The best order of 6 unequal ions in a linear harmonic trap

6 classical particles move on the x axis: 2 of kind A (charge q = 1, trap energy 0.5x²), 2 of kind B (charge q = 3, trap energy 1.5x²), 1 of kind C (charge q = 4, trap energy 2x²) and 1 of kind D (charge q = 6, trap energy 3x²). A pair at distance r adds qq′/r. Find the order in the ground state, and enclose its energy E₀.

Bounds, including the cost of other orders, are rounded outwards (lower ones down, upper ones up), and the closest rival's energy down and its slack up. Percentages come from the printed bounds.

Clusters first. Write each trap energy as kx²/2. The k total 18, so Lagrange's identity bounds the trap energy below by Σ_pairs kk′r²/36, and each pair can be minimized alone.
pair | number | energy | best r | minimum
AA | 1 | (1/36)r² + 1/r | 2.621 | 0.5724
AB | 4 | (1/12)r² + 3/r | 2.621 | 1.7171
AC | 2 | (1/9)r² + 4/r | 2.621 | 2.2894
AD | 2 | (1/6)r² + 6/r | 2.621 | 3.4341
BB | 1 | (1/4)r² + 9/r | 2.621 | 5.1512
BC | 2 | (1/3)r² + 12/r | 2.621 | 6.8683
BD | 2 | (1/2)r² + 18/r | 2.621 | 10.3024
CD | 1 | (2/3)r² + 24/r | 2.621 | 13.7366
So E₀ ≥ 72.11. The sum of a triple's three such pair energies has the minimum (certified as below) ABA 4.295 (×2), ACA 5.458 (×1), ADA 7.768 (×1), ABB 9.299 (×2), ACB 11.658 (×4), ADB 16.324 (×4), ADC 20.563 (×2), BCB 20.906 (×1), BDB 28.081 (×1), BDC 33.860 (×2). Each pair lies in 4 triples, and dividing the total by 4 gives E₀ ≥ 77.54. The 15 clusters of 4, divided by 6, give 82.39. The 6 clusters of 5, divided by 4, give 86.37.

In a fixed order each pair energy is convex in x′ − x, so it lies above its tangent at trial positions, a constant force qq′/r². The particles then decouple. With G the net force on one from the others, minimizing kx²/2 − Gx gives E ≥ E_trial − Σ (kx − G)²/(2k) for that whole order. Take ABCDBA at −3.43, −2.29, −0.93, 0.65, 2.23, 3.39. For each later particle, a row gives the distance, the pair energy and the force on that particle.
A₁ | 1.14, 2.6316, 2.308 | 2.5, 1.6, 0.64 | 4.08, 1.4706, 0.36 | 5.66, 0.53, 0.094 | 6.82, 0.1466, 0.021
B₂ | 1.36, 8.8235, 6.488 | 2.94, 6.1224, 2.082 | 4.52, 1.9912, 0.441 | 5.68, 0.5282, 0.093
C₃ | 1.58, 15.1899, 9.614 | 3.16, 3.7975, 1.202 | 4.32, 0.9259, 0.214
D₄ | 1.58, 11.3924, 7.21 | 2.74, 2.1898, 0.799
B₅ | 1.16, 2.5862, 2.229
particle | G | kx | slack
A₁ | −3.423 | −3.43 | 2.5×10⁻⁵
B₂ | −6.796 | −6.87 | 0.00091
C₃ | −3.902 | −3.72 | 0.0041
D₄ | 4.047 | 3.9 | 0.0018
B₅ | 6.718 | 6.69 | 0.00013
A₆ | 3.356 | 3.39 | 0.00058
The rows' pair energies sum to 6.3788 + 17.4653 + 19.9133 + 13.5822 + 2.5862, and the trap adds 29.9513. The minimum for ABCDBA is therefore in [89.8695, 89.8771].

trial for ABCDBA | lower | upper | gap/E₀
equal spacing 1.4 from −3.6, matched to the equilibrium | 85.0 | 90.8 | 6.5%
equilibrium rounded to 0.1 | 89.45 | 89.94 | 0.55%
equilibrium rounded to 0.01 | 89.8695 | 89.8771 | 0.0085%
equilibrium rounded to 0.001 | 89.876184 | 89.876207 | 2.6×10⁻⁵%
Measured from the final upper bound, the cluster bounds leave 20%, 14%, 8.3% and 3.9%.

The closest rival, ABBDCA, taken at −3.45, −2.31, −1.09, 0.36, 2.04, 3.33, has the unbalanced forces 0.035, −0.062, −0.084, 0.156, −0.069, 0.024, so it can't go below its energy less its slack, 90.089 − 0.006 = 90.083. Certifying all 90 orders (up to reflection) at their equilibria, in interval arithmetic, took 0.1 s. The table has the lowest 14 and the highest two.
rank | order | spacings | E, at least
1 | ABCDBA | 1.14, 1.35, 1.59, 1.58, 1.15 | 89.876203
2 | ABBDCA | 1.13, 1.22, 1.46, 1.68, 1.30 | 90.089
3 | ABDBCA | 1.15, 1.57, 1.45, 1.32, 1.28 | 90.147
4 | AABDCB | 0.76, 0.97, 1.51, 1.61, 1.45 | 90.207
5 | AACDBB | 0.77, 1.10, 1.62, 1.49, 1.31 | 90.229
6 | ABCDAB | 1.14, 1.35, 1.58, 1.18, 0.97 | 90.401
7 | ABADCB | 1.13, 0.90, 1.13, 1.60, 1.45 | 90.461
8 | AABCDB | 0.76, 0.96, 1.29, 1.58, 1.68 | 90.463
9 | ABDCAB | 1.15, 1.58, 1.58, 0.98, 0.94 | 90.466
10 | AACBDB | 0.77, 1.08, 1.27, 1.45, 1.68 | 90.602
11 | AADCBB | 0.79, 1.31, 1.59, 1.27, 1.29 | 90.607
12 | AABDBC | 0.76, 0.97, 1.50, 1.46, 1.38 | 90.643
13 | ABDACB | 1.15, 1.57, 1.10, 0.94, 1.43 | 90.643
14 | ACADBB | 1.28, 0.99, 1.12, 1.48, 1.31 | 90.643
89 | CBBAAD | 1.34, 1.09, 0.76, 0.53, 1.08 | 93.86
90 | CBAABD | 1.32, 0.76, 0.50, 0.75, 1.46 | 94.12
The first equilibrium's energy is at most 89.876204. So 89.876203 ≤ E₀ ≤ 89.876204, and the ground state is ABCDBA. Any inequivalent order costs at least 0.21 more, about 0.23% of E₀.